Band bottom of a body-centred cubic array of quantum dots with space group I4̄3d

A particle in the infinite continuum has H = −∇²/(4π²) + V. The cell is spanned by perpendicular vectors of length 1, with the extra translation (1/2, 1/2, 1/2). With centres in fractional coordinates, V = −1 in balls of radius 0.11 centred at (0.1, 0.1, 0.1), (0.1, 0.9, 0.4), (0.15, 0.35, 0.65), (0.15, 0.65, 0.85), (0.35, 0.35, 0.35), (0.35, 0.65, 0.15), (0.4, 0.1, 0.9) and (0.4, 0.9, 0.6); and V = 0 elsewhere. Bound its least energy E₀.

Bounds are rounded outwards (lower ones down, upper ones up), and each term in a sum's upper bound is rounded up. Percentage widths come from the printed numbers.

The balls fill f = 16×(4π/3)×0.11³ ≈ 0.0892045 of the cell. So ⟨V⟩ ≈ −0.0892045, its variance is σ² ≈ 0.081247, and −1 ≤ E₀ ≤ −0.08920. Wave vectors are listed in the reciprocal basis, so exp(2πi G·r) is periodic for integers G = (h, j, l) with h + j + l even, and |G|² = h² + j² + l². The ground state is periodic, and every wave but the constant has kinetic energy t = |G|² ≥ 2. Temple's bound is ⟨V⟩ − σ²/(2 − 1 − ⟨V⟩) ≥ −0.1638. Capping all those t at 2 lowers H to 2 + V minus 2 times the projector on the constant. So E is a lower bound if 2 + V − E is positive, with harmonic mean at least 2. At E = −0.15453 that mean is 1/(0.0892045/1.15453 + 0.9107955/2.15453) ≈ 2.0000004.

The Fourier coefficients are V(G) = V f F S, where F = 3(sin x − x cos x)/x³ at x = 2π|G| × radius, and S is the mean of exp(−2πi G·r) over the centres. Let w sum |V(G)|² over a set of equivalent G, so that by Parseval the w total σ². Among the first shells, it vanishes for (1, 1, 0), (2, 0, 0) and (2, 2, 2). Off the constant, H ≥ t − 1, so by the Schur complement any E below 1 with Σ w/(t − 1 − E) ≤ ⟨V⟩ − E is a lower bound. Try E = −0.09795, with F and w calculated from unrounded values:

G | count | t | x | F | S | w | w/(t − 0.90205) ≤
(2, 1, 1) | 24 | 6 | 1.69 | 0.741 | −0.452 − 0.147i | 0.02373 | 0.004655
(2, 2, 0) | 12 | 8 | 1.95 | 0.666 | 0.095 | 0.000387 | 0.000055
(3, 1, 0) | 24 | 10 | 2.19 | 0.597 | −0.294i | 0.005879 | 0.000647
(3, 2, 1) | 48 | 14 | 2.59 | 0.473 | −0.452 + 0.147i | 0.01929 | 0.001473
(4, 0, 0) | 6 | 16 | 2.76 | 0.417 | −0.809 | 0.005440 | 0.000361

The remaining 0.02652, or 33% of σ², has t ≥ 18 and adds at most 0.001552. The total, 0.008743, is under ⟨V⟩ − E ≥ 0.008745, so E₀ ≥ −0.09795, which beats −0.15453.

In real space, cut out a ball of radius 0.18 around each dot, with a free (Neumann) wall, which can only lower the energy. These don't overlap, and H ≥ 0 between them. At E = −0.23714 the radial solution sin(qr)/r has q ≈ 5.488, no node, and u′/u ≈ −1.1321 at r = 0.11. The outer solution, with decay rate 3.0597 and no slope at the wall, has the lower value −1.1323 there. Joined, they make a positive u with Hu ≥ Eu, so E₀ ≥ −0.23714, which is no better than −0.09795.

Now keep all waves below t = Λ, and write [g] for a function's matrix in them. Schur's bound subtracts ([V²] − [V]²)/(Λ − 1 − E) from [V]. Capping the kinetic energy at Λ replaces [V] by [1/(Λ + V − E)]⁻¹ − Λ + E, since a positive g is at least [1/g]⁻¹. Either way, E is a lower bound if t plus that matrix has no eigenvalue below E.

waves | Λ | Ritz (upper) | Schur | capped | width/(⟨V⟩ − E₀) | time
1 | 2 | −0.089 | −0.160 | −0.155 | 929% | 2 ms
13 | 4 | −0.089 | −0.116 | −0.115 | 366% | 3 ms
55 | 10 | −0.0933 | −0.1003 | −0.1000 | 94% | 7 ms
141 | 18 | −0.0959 | −0.0977 | −0.0977 | 25% | 58 ms
381 | 34 | −0.09628 | −0.09693 | −0.09692 | 9.0% | 0.6 s
959 | 62 | −0.09631 | −0.09665 | −0.09664 | 4.6% | 7.8 s

So −0.09664 ≤ E₀ ≤ −0.09631. The table's percentages take ⟨V⟩ − E₀ as 0.0071055. From 141 waves on, the width falls about as Λ^−1.4. The Ritz state has kinetic energy 0.0076, and 10% of its weight in the balls, which fill 8.9%.

Second-order perturbation theory has Σw/t ≈ 0.003955 + 0.000048 + 0.000588 + 0.001378 + 0.000340, plus at most 0.001474. Its energy, in [−0.09699, −0.09551], isn't placed on either side of E₀ by these bounds.

At other strengths:

V scaled by | ⟨V⟩ | capped, one wave | E₀ from 381 waves
−1 | 0.08920 | 0.06069 | [0.08251, 0.08303]
0.25 | −0.02230 | −0.02513 | [−0.022758, −0.022720]
1 | −0.08920 | −0.15453 | [−0.09692, −0.09628]
4 | −0.35682 | −2.30906 | [−0.514, −0.498]